Spectral gap of a quantum graph with 14 vertices and 19 wires

The wires are AC, BE, CF, DE, DG, EH, FG, FK, HJ, JM, KN of length 1; AB, AD, BD, CE, GI, HL, IJ, IK of length 2. The Hamiltonian is −d²/dx², with ψ continuous and outgoing slopes that add up to zero at each vertex, so λ₁ = 0. Bound the gap λ₂. How far does it rise when two vertices are merged?

Bounds are rounded outwards (lower ones down, upper ones up). Percentages and ratios come from the printed bounds.

Cutting HL, JM or KN disconnects the graph, so rearrangement compares it only with an interval of the same length 27 (Nicaise): λ₂ ≥ π²/729 ≥ 0.0135.

From above, take ψ linear on each wire, with A = −5, B = −4, C = −4, D = −3, E = −1, F = −3, G = −2, H = 7, I = 3, J = 9, K = −2, L = 12, M = 10, N = −2.

wire | ℓ | ∫ψ′² | ∫ψ | ∫ψ²
AB | 2 | 1/2 | −9 | 122/3
AC | 1 | 1 | −9/2 | 61/3
AD | 2 | 2 | −8 | 98/3
BD | 2 | 1/2 | −7 | 74/3
BE | 1 | 9 | −5/2 | 7
CE | 2 | 9/2 | −5 | 14
CF | 1 | 1 | −7/2 | 37/3
DE | 1 | 4 | −2 | 13/3
DG | 1 | 1 | −5/2 | 19/3
EH | 1 | 64 | 3 | 43/3
FG | 1 | 1 | −5/2 | 19/3
FK | 1 | 1 | −5/2 | 19/3
GI | 2 | 25/2 | 1 | 14/3
HJ | 1 | 4 | 8 | 193/3
HL | 2 | 25/2 | 19 | 554/3
IJ | 2 | 18 | 12 | 78
IK | 2 | 25/2 | 1 | 14/3
JM | 1 | 1 | 19/2 | 271/3
KN | 1 | 0 | −2 | 4
all | 27 | 150 | 5/2 | 620

With its mean removed, λ₂ ≤ 150/(620 − (5/2)²/27) = 3240/13387 ≤ 0.2421.

On all such functions, ∫ψ′² − 0.21∫ψ² has the diagonal (1.65, 1.65, 2.22, 2.58, 3.15, 2.79, 2.22, 2.22, 1.08, 2.22, 2.22, 0.36, 0.93, 0.93) and the off-diagonals −1.035 for ℓ = 1 and −0.57 for ℓ = 2. Of its pivots 1.65, 1.45, 1.48, 1.78, −0.045, 23.1, 6.40, 2.48, 0.993, 1.59, 1.63, 0.185, 0.160, 0.219, one is negative, so these functions' gap exceeds 0.21. The rest of a general ψ vanishes at the vertices, adds its energy without a cross term, and costs at least π²/4. By Cauchy–Schwarz, 1/λ₂ ≤ 1/0.21 + 4/π², so λ₂ ≥ 0.1935. Dividing the wires into equal elements, the same two arguments give:

length | nodes | lower | upper | width/upper | time
1 | 22 | 0.2261 | 0.2315 | 2.3% | 2 ms
1/2 | 49 | 0.2268 | 0.2282 | 0.61% | 3 ms
1/4 | 103 | 0.22702 | 0.22736 | 0.15% | 10 ms
1/8 | 211 | 0.227069 | 0.227152 | 0.037% | 20 ms

On a wire of length ℓ, a solution of energy k² is fixed by its end values, which allows an exact count. The number of levels below k² is Σ⌊kℓ/π⌋ plus the number of negative Gaussian pivots of the vertex matrix with diagonal Σ cot kℓ and off-diagonals −1/sin kℓ.

Here every kℓ is below π, so only the pivots count.

k | pivots, A to N | count
0.47653 | 3.36, 2.91, 2.95, 3.35, −1.53, 8.07, 7.71, 4.82, 1.88, 3.07, 3.01, 0.294, 0.0043, 0.0029 | 1
0.47654 | 3.36, 2.91, 2.95, 3.35, −1.53, 8.07, 7.71, 4.82, 1.88, 3.07, 3.00, 0.294, 0.0041, −0.0061 | 2

The count alone gives 0.2270808 ≤ λ₂ ≤ 0.2270904, and its lower bound is 17 times the first one.

Merging is one constraint, so the new gap lies between λ₂ and λ₃. The same count gives λ₃ ≤ 0.2495, and is repeated for seven of the 91 pairs, starting where the trial ψ differs most.

merged | trial ψ at its vertices | new λ₂ ≥ | new λ₂ ≤ | change of midpoint
A with L | −5, 12 | 0.24747 | 0.24748 | +9.0%
C with J | −4, 9 | 0.24939 | 0.24940 | +9.8%
G with J | −2, 9 | 0.24730 | 0.24731 | +8.9%
C with I | −4, 3 | 0.23689 | 0.23690 | +4.3%
A with K | −5, −2 | 0.22943 | 0.22944 | +1.0%
C with N | −4, −2 | 0.22835 | 0.22836 | +0.56%
D with N | −3, −2 | 0.22766 | 0.22768 | +0.26%

Among these, the largest rise is 9.8%, for C with J.